Three electrons on a sphere around a monopole

Three electrons move on a continuous sphere of radius R = 0.5 bohr, pierced evenly by four flux quanta (all Landau levels, no Zeeman term). In units of R and ħ²/mR², and with kinetic momenta π, H = Σ½πᵢ² + ΣV over three pairs, with V = 0.5/r along the chord r. E is the lowest level with S = 1/2, L = 5.

Bounds are rounded outwards (lower ones down, upper ones up). Gaps come from the printed numbers.

Shells l = 2, 3, 4, 5, … have energies 1, 4, 8, 13, … This symmetry first occurs in the configuration (2)³, and has 1, 3, 4, 4, 2, 10, 5, … multiplets at kinetic energies 3, 6, 9, 10, 12, 13, 15, … So r ≤ 2 gives E ≥ 3 + 3 × 0.25 = 3.75.

In Legendre polynomials 1/r = ΣPₖ and r = 4/3 − (4/5)P₁ − (4/21)P₂ − (4/45)P₃ − (4/77)P₄ − … By exchange symmetry and angular momentum J, that state and the first of some other symmetries have these numbers of pairs.
pair | J | ⟨1/r⟩ = ⟨P₀⟩ + ⟨P₁⟩ + … | ⟨r⟩ | S = 1/2, L = 5 | S = 1/2, L = 4 | S = 3/2, L = 3 | S = 1/2, L = 3
(2)², antisymmetric | 1 | 1 − 5/9 + 1/7 + 0 − 1/189 = 110/189 | 520/297 | 0 | 0 | 3/5 | 6/5
(2)², antisymmetric | 3 | 1 + 0 − 8/49 − 5/196 − 1/1764 = 715/882 | 2210/1617 | 3/2 | 3/2 | 12/5 | 3/10
(2)², symmetric | 2 | 1 − 1/3 − 3/49 + 2/49 + 1/441 = 286/441 | 2600/1617 | 0 | 5/7 | 0 | 3/7
(2)², symmetric | 4 | 1 + 4/9 + 4/49 + 1/196 + 1/15876 ≈ 1.5312 | 0.96177 | 3/2 | 11/14 | 0 | 15/14
For S = 1/2, L = 5, first order is 3 + 0.5 × (1.2160 + 2.2968), so E ≤ 4.757. Bazley's V ≥ Π(ΠV⁻¹Π)⁻¹Π, with Π projecting on this configuration, puts 1/⟨r⟩ for ⟨1/r⟩, giving 3 + 0.5 × (1.0975 + 1.5596) ≈ 4.329. The untouched levels start at 6, so E ≥ 4.328.

Projecting V + c on all products under a kinetic cut leaves the others above cut − 3c. For example 1/(V + 12.4) ≈ 0.0777 − 0.00267P₁ − 0.00243P₂ − 0.00224P₃ − … Against Rayleigh–Ritz there, relative to the Coulomb shift 1.65:
cut | multiplets | c | lower | upper | gap | time
9 | 4 | 1.4 | 4.544 | 4.688 | 8.7% | 9 ms
13 | 14 | 2.7 | 4.583 | 4.670 | 5.3% | 20 ms
16 | 29 | 3.7 | 4.598 | 4.663 | 3.9% | 50 ms
22 | 68 | 5.7 | 4.611 | 4.659 | 2.9% | 0.11 s
30 | 138 | 8.4 | 4.621 | 4.655 | 2.1% | 0.20 s
42 | 280 | 12.4 | 4.628 | 4.653 | 1.5% | 1.9 s
At the last cut c = 0 would give 4.586. Altogether 4.628 ≤ E ≤ 4.653. In the trial state's main configurations, the projected (and trial) state has weight 0.979 (0.976) in (2)³, 0.018 (0.020) in (2)²(3) and 0.002 (0.002) in (2)(3)², and its pairs average P₁ ≈ 0.145 (0.142), P₂ ≈ −0.072 (−0.075) and P₃ ≈ −0.017 (−0.018).

The same method encloses those other symmetries' lowest levels.
symmetry | first in | first order | lowest level | against E
S = 1/2, L = 4 | (2)³ | 3 + 0.5 × (1.2160 + 0.4632 + 1.2031) ≈ 4.441 | [4.364, 4.381] | 0.247 to 0.289 below
S = 3/2, L = 3 | (2)³ | 3 + 0.5 × (0.3492 + 1.9456) ≈ 4.147 | [4.13576, 4.13612] | 0.49188 to 0.51724 below
S = 1/2, L = 3 | (2)³ | 3 + 0.5 × (0.6984 + 0.2432 + 0.2779 + 1.6406) ≈ 4.430 | [4.344, 4.369] | 0.259 to 0.309 below